The 6hγ level of NH⁷⁺ at R = 5 bohr

An electron in ℝ³ has H = −½Δ − 7/r_A − 1/r_B in atomic units, with A and B fixed 5 apart. In ξ = (r_A+r_B)/5 and η = (r_B−r_A)/5, 6hγ has axial angular momentum m = 4, no node in ξ and one node in η. We enclose the 6hγ eigenvalue E.

Bounds are rounded outwards (lower ones down, upper ones up). Gaps and percentages come from the printed numbers, unless stated otherwise.

At R = 0 the level is the 6h state of charge 8, at −8/9. 5gγ and 6hγ never cross, so at large R they end at −49/50 (n = 5 on A) and −49/72 (n = 6 on A), 6hγ with parabolic numbers n₁ = 0, n₂ = 1.

With E = −(2/25)p², 2r_Ar_B(H−E) splits into
X = −∂(ξ²−1)∂ + 16/(ξ²−1) + p²(ξ²−1) − 40ξ on ξ > 1 and Y = −∂(1−η²)∂ + 16/(1−η²) + p²(1−η²) − 30η on |η| < 1.
Let α be X's lowest eigenvalue, and β Y's second. Both grow with p, and they cancel at the p of 6hγ. So any p and λ with α ≥ λ ≥ −β prove E ≥ −(2/25)p², and the reverse inequalities prove the reverse.

For a lower bound take p = 3.25 and λ = −35.4, and put ν = 40/2p = 80/13 and x = 6.5(ξ−1). Expand in Laguerre functions, f = x² e^(−x/2) Σ cₖLₖ⁽⁴⁾(x), whose squared norms go as the binomials C(k+4,4). X is the diagonal 13(k+5/2) − ν(ν−1) − 40, plus D†D with D = x d/dx + x/2 − 67/13, minus 52/(x+13). D†D is a sum of squares that link neighbouring k. The last term is −4 plus more squares, since f²x/(x+13) is the minimum of (f−d)² + xd²/13 over a second series d with coefficients dₖ. Dropping the squares that reach k ≥ 3 can only lower X + 35.4. It leaves a diagonal tail ≥ 31.1 and this form, exact in the proof and rounded here:
−7.816c₀² + 25.92c₁² + 272.8c₂² + (3.154c₀ + 5c₁)² + 5(2.154c₁ + 6c₂)² + 4(c₀ − d₀)² + 20(c₁ − d₁)² + 60(c₂ − d₂)² + 1.538(d₀ − d₁)² + 9.231(d₁ − d₂)².
Gaussian elimination, here and below on the exact form, gives the pivots 5.54 (d₀), 3.24 (c₀), 30.0 (d₁), 10.3 (c₁), 64.4 (d₂), 91.7 (c₂). Each negative one counts an eigenvalue under λ, and with no negative pivot, α ≥ −35.4.

On series Σ (2l+1)uₗPₗ⁽⁴⁾(η) of associated Legendre functions, Y − 35.4 has the form Σ C(l+4,8)[(2l+1)(l²+l−65.4)uₗ² + 30(l+5)(uₗ−uₗ₊₁)² + 10.5625(l+5)(l+6)(uₗ−uₗ₊₂)²/(2l+3)]. Dropping the squares that reach l ≥ 11 leaves a tail ≥ 66.6 and this symmetric 7×7 band matrix:
l | diagonal | to l+1 | to l+2 | pivot
4 | −52.18 | −270 | −86.42 | −52.2
5 | 269.8 | −2700 | −804.4 | 1667
6 | 8130 | −14850 | −4183 | 5229
7 | 67782 | −59400 | −15993 | 18816
8 | 362255 | −193050 | −50083 | 82256
9 | 1.351×10⁶ | −540540 | – | 550895
10 | 3.403×10⁶ | – | – | 2.49×10⁶
With one negative pivot, β ≥ 35.4 and E ≥ −(2/25)(3.25)² ≥ −0.845.

For an upper bound keep every square, but set the coefficients with k ≥ 3 or l ≥ 11 to zero, which can only raise α and β. At p = 3.23, λ = −35.5 and ν = 2000/323, X + 35.5 gives
−8.348c₀² + 22.86c₁² + 262.4c₂² + (3.192c₀ + 5c₁)² + 5(2.192c₁ + 6c₂)² + 15(1.192c₂)² + 4(c₀ − d₀)² + 20(c₁ − d₁)² + 60(c₂ − d₂)² + 1.548(d₀ − d₁)² + 9.288(d₁ − d₂)² + 32.51d₂²,
which is about −2.4 at (d₀, c₀, d₁, c₁, d₂, c₂) = (7, 10, −1, −2, 0, 0), so α < −35.5. Y − 35.5 gives Σ C(l+4,8)[(2l+1)(l²+l−65.5)uₗ² + 30(l+5)(uₗ−uₗ₊₁)² + 10.4329(l+5)(l+6)(uₗ−uₗ₊₂)²/(2l+3)]:
l | diagonal | to l+1 | to l+2 | pivot
4 | −54.14 | −270 | −85.36 | −54.1
5 | 250.0 | −2700 | −794.5 | 1597
6 | 8019 | −14850 | −4131 | 4914
7 | 67329 | −59400 | −15797 | 14956
8 | 360747 | −193050 | −49468 | 2556
9 | 1.483×10⁶ | −540540 | – | −2.70×10⁷
10 | 5.075×10⁶ | – | – | 5.35×10⁶
With 2 negative pivots, β < 35.5 and E < −0.834.

Keeping N Laguerre and L Legendre terms, and tuning p, gives these bounds on E. The spreads are the distances between the two bounds on α, and on β, at the true p.
N | L | α spread | β spread | lower | upper | gap/(−E) | time
0 | 0 | – | – | −2.34 | none | – | 6 ms
2 | 3 | 1 | 12 | −1.09 | −0.78 | 37% | 8 ms
2 | 5 | 1 | 3 | −0.908 | −0.834 | 8.8% | 7 ms
3 | 7 | 0.01 | 0.02 | −0.84243 | −0.84183 | 0.071% | 7 ms
4 | 9 | 3×10⁻⁶ | 5×10⁻⁵ | −0.84192670 | −0.84192577 | 0.00011% | 9 ms
4 | 11 | 3×10⁻⁶ | 5×10⁻⁸ | −0.841925848 | −0.841925802 | 5.5×10⁻⁶% | 9 ms
The first row, with no squares, solves 10p + 20/p − 400/p² = 44. With long cuts but one whole group of squares omitted, the bound is −1.52 without 30(1−η) (81% too low), −1.05 without p²(1−η²) (25% too low), −0.948 without D†D (13% too low) and −0.867 without the differences of the dₖ (3.0% too low).

Uncertified, the eigenfunctions of X and Y for 6hγ have ⟨ξ⟩ = 2.136, ⟨ξ²⟩ = 4.778, ⟨η⟩ = 0.217 and ⟨η²⟩ = 0.206. So ⟨1/r_A⟩ = (2/5)(2.136 + 0.217)/(4.778 − 0.206) = 0.206, ⟨1/r_B⟩ = (2/5)(2.136 − 0.217)/(4.778 − 0.206) = 0.168. Their unrounded values give ⟨−½Δ⟩ = 0.766 and, by the virial theorem, dE/dR = 0.015.

Stretching NH⁷⁺ in 6hγ, cuts that reach a gap of 0.01% before rounding give:
R | p | N | L | E
2.5 | 1.7 | 4 | 6 | [−0.87607, −0.87604]
5 | 3.2 | 4 | 8 | [−0.84195, −0.84192]
8 | 5.1 | 4 | 10 | [−0.80092, −0.80089]
12 | 7.4 | 3 | 12 | [−0.76556, −0.76550]
20 | 12 | 3 | 16 | [−0.73228, −0.73225]
40 | 24 | 3 | 23 | [−0.70620, −0.70617]